Quenched free energy of a disordered mixture of dimers and trimers on a chain

Rods of two and three sites cover part of an infinite chain without overlapping. A step adds a site, with weight u if a dimer starts there, v if a trimer does, or w if it is empty. Steps are independently of type A with (v, w) = (3, 1) or B with (v, w) = (1, 3), equally likely, and u = 1 throughout. Bound γ = lim ⟨ln Z⟩/N = −βf per step.

Bounds are rounded outwards (lower ones down, upper ones up), and the gaps between them come from the printed numbers.

The state is how many further sites are already covered, 0, 1 or 2. From the old state (row) to the new (column), the transfer matrices are A = [1 1 3; 1 0 0; 0 1 0] and B = [3 1 1; 1 0 0; 0 1 0].

By Jensen, averaging Z itself bounds γ from above: (1/2)A + (1/2)B = [2 1 2; 1 0 0; 0 1 0] has the characteristic polynomial λ³ − 2λ² − λ − 2 and top eigenvalue 2.6590, so γ ≤ 0.9780. Multiplying each type's matrix by some c > 0 only adds ⟨ln c⟩ to γ, but can improve this annealed bound (Morita). Annealing shifts the types' frequencies to 0.381 and 0.619, and c = (3, 2) counters that. It gives [9 5 11; 5 0 0; 0 5 0]/2, with eigenvalue 6.3407, and subtracting (1/2) ln 3 + (1/2) ln 2 leaves γ ≤ 0.9512. Such weights on runs of 2, 3 and 4 steps give 0.950254, 0.950208 and 0.9501637. From below, ln Z is convex in the entries' logarithms, so each entry may be replaced by its geometric mean: [1.732 1 1.732; 1 0 0; 0 1 0] has eigenvalue 2.4349, and γ ≥ 0.8899.

End the product of matrices with the column e = (3, 1, 1), which doesn't change γ. A step M after the k steps W multiplies Z by a weighted mean of the ratios of WMe's components to We's, whatever came earlier. So the mean logarithms of the least and greatest ratio bound γ.
k = 0: Ae = (7, 3, 1): 1 to 3; Be = (11, 3, 1): 1 to 11/3. So ln 1 ≤ γ ≤ (1/2) ln 3 + (1/2) ln(11/3), or 0.000 ≤ γ ≤ 1.199.
k = 1: AAe = (13, 7, 3): 13/7 to 3; ABe = (17, 11, 3): 17/7 to 11/3; BAe = (25, 7, 3): 25/11 to 3; BBe = (37, 11, 3): 3 to 11/3. So (1/4) ln(13/7) + (1/4) ln(17/7) + (1/4) ln(25/11) + (1/4) ln 3 ≤ γ ≤ (1/2) ln 3 + (1/2) ln(11/3), or 0.856 ≤ γ ≤ 1.199.
k = 2: AAAe = (29, 13, 7): 13/7 to 7/3; AABe = (37, 17, 11): 17/7 to 11/3; ABAe = (41, 25, 7): 25/11 to 41/17; ABBe = (57, 37, 11): 57/17 to 11/3; BAAe = (49, 13, 7): 13/7 to 7/3; BABe = (65, 17, 11): 17/7 to 11/3; BBAe = (85, 25, 7): 25/11 to 7/3; BBBe = (125, 37, 11): 37/11 to 11/3. So 0.884 ≤ γ ≤ 1.078.
k = 3: AAAAe = (63, 29, 13): 13/7 to 29/13; AAABe = (87, 37, 17): 17/7 to 3; AABAe = (87, 41, 25): 25/11 to 41/17; AABBe = (127, 57, 37): 57/17 to 127/37; ABAAe = (83, 49, 13): 13/7 to 83/41; ABABe = (115, 65, 17): 17/7 to 115/41; ABBAe = (131, 85, 25): 25/11 to 131/57; ABBBe = (195, 125, 37): 37/11 to 65/19; BAAAe = (107, 29, 13): 13/7 to 29/13; BAABe = (139, 37, 17): 17/7 to 37/13; BABAe = (155, 41, 25): 25/11 to 41/17; BABBe = (219, 57, 37): 57/17 to 219/65; BBAAe = (167, 49, 13): 13/7 to 167/85; BBABe = (223, 65, 17): 17/7 to 223/85; BBBAe = (287, 85, 25): 25/11 to 85/37; BBBBe = (423, 125, 37): 37/11 to 423/125. So 0.884 ≤ γ ≤ 0.966.

Gaps are relative to the plain annealed bound's excess over the last row's midpoint, 0.0278.
k | sequences | γ ≥ | γ ≤ | gap | time
3 | 16 | 0.884 | 0.966 | 295% | <0.01 s
4 | 32 | 0.940 | 0.966 | 94% | <0.01 s
5 | 64 | 0.946 | 0.961 | 54% | <0.01 s
6 | 128 | 0.9461 | 0.9513 | 19% | <0.01 s
7 | 256 | 0.9492 | 0.9511 | 6.8% | <0.01 s
8 | 512 | 0.94991 | 0.95086 | 3.4% | <0.01 s
10 | 2,048 | 0.95007 | 0.95022 | 0.54% | 0.01 s
12 | 8,192 | 0.950144 | 0.950168 | 0.086% | 0.06 s
14 | 32,768 | 0.9501579 | 0.9501621 | 0.015% | 0.2 s
16 | 131,072 | 0.95015864 | 0.95015934 | 0.0025% | 0.8 s

The periodic chain AB = [4 4 1; 3 1 1; 1 0 0] grows at 0.9331 per step, below γ. Long pure stretches, with eigenvalues 2.1304 and 3.3830, give 0.9875, above γ.